A particle in a wavy disc with the harmonics 2 and 4

A hard wall follows (ρ cos t, ρ sin t), with ρ = 1 + 0.2 cos 2t + 0.1 cos 4t. Bound the lowest eigenvalue λ of the continuum −∇² inside.

Bounds, including those on the sums u and v, are rounded outwards (lower ones down, upper ones up). Percentages come from the printed bounds.

The area is 1.025π, so Faber–Krahn gives λ ≥ 5.642. In polar coordinates, these two sums solve −∇²ψ = k²ψ exactly, for k = 2.46 and 2.55:

u = J₀(2.46r) + 0.5 J₂(2.46r) cos 2θ + 1.7 J₄(2.46r) cos 4θ − 11 J₆(2.46r) cos 6θ
v = J₀(2.55r) + 0.42 J₂(2.55r) cos 2θ + 1.5 J₄(2.55r) cos 4θ − 10 J₆(2.55r) cos 6θ

Along the part of the wall that symmetry doesn't repeat, with each term rounded to three decimals and left out if that gives zero:

t | r | u on the wall | v on the wall
0° | 1.300 | −0.320 + 0.242 + 0.271 − 0.176 = 0.017 | −0.348 + 0.200 + 0.265 − 0.193 = −0.076
7.5° | 1.280 | −0.306 + 0.234 + 0.224 − 0.114 = 0.038 | −0.336 + 0.195 + 0.219 − 0.126 = −0.048
15° | 1.223 | −0.263 + 0.211 + 0.113 = 0.061 | −0.298 + 0.177 + 0.111 = −0.010
22.5° | 1.141 | −0.188 + 0.169 + 0.062 = 0.043 | −0.228 + 0.144 + 0.069 = −0.015
30° | 1.050 | −0.089 + 0.114 − 0.070 + 0.056 = 0.011 | −0.132 + 0.098 − 0.069 + 0.062 = −0.041
37.5° | 0.965 | 0.016 + 0.055 − 0.091 + 0.025 = 0.005 | −0.029 + 0.048 − 0.091 + 0.027 = −0.045
45° | 0.900 | 0.103 − 0.083 = 0.020 | 0.058 − 0.083 = −0.025
52.5° | 0.862 | 0.155 − 0.049 − 0.062 − 0.013 = 0.031 | 0.112 − 0.043 − 0.062 − 0.015 = −0.008
60° | 0.850 | 0.172 − 0.093 − 0.034 − 0.017 = 0.028 | 0.129 − 0.082 − 0.034 − 0.019 = −0.006
67.5° | 0.859 | 0.160 − 0.133 − 0.013 = 0.014 | 0.116 − 0.117 − 0.014 = −0.015
75° | 0.877 | 0.134 − 0.167 + 0.038 = 0.005 | 0.091 − 0.146 + 0.038 = −0.017
82.5° | 0.893 | 0.112 − 0.191 + 0.070 + 0.016 = 0.007 | 0.067 − 0.166 + 0.070 + 0.018 = −0.011
90° | 0.900 | 0.103 − 0.199 + 0.083 + 0.024 = 0.011 | 0.058 − 0.173 + 0.083 + 0.026 = −0.006

A fine grid with a bound on the second derivative proves u ≥ 0.0032 and v ≤ −0.0044 on the whole wall. As v(0) = 1, a nodal domain of v lies inside, so λ ≤ 2.55² = 6.5025. If u were negative somewhere inside, that nodal domain would have the level 2.46², and so by Faber–Krahn an area of at least 0.9556π. For r ≤ 0.3, |Jₘ(x)| ≤ (x/2)ᵐ/m! gives u ≥ J₀(0.738) − 0.036 > 0. The remaining area 0.935π is too small. So u is positive, and by Barta λ ≥ 2.46² = 6.0516. Linear programs for the coefficients, which must leave a margin for the gaps in the grid, give:

highest order | lower | upper | gap/upper | time
0 | 3.42 | 8.01 | 57% | 0.1 s
2 | 5.23 | 7.15 | 27% | 0.3 s
4 | 5.75 | 6.82 | 16% | 0.3 s
8 | 6.18 | 6.36 | 2.8% | 0.4 s
14 | 6.246 | 6.292 | 0.73% | 0.6 s
22 | 6.256 | 6.283 | 0.43% | 1.0 s
34 | 6.257 | 6.281 | 0.38% | 1.6 s

The best lower bound, 6.257, beats Faber–Krahn by 11%.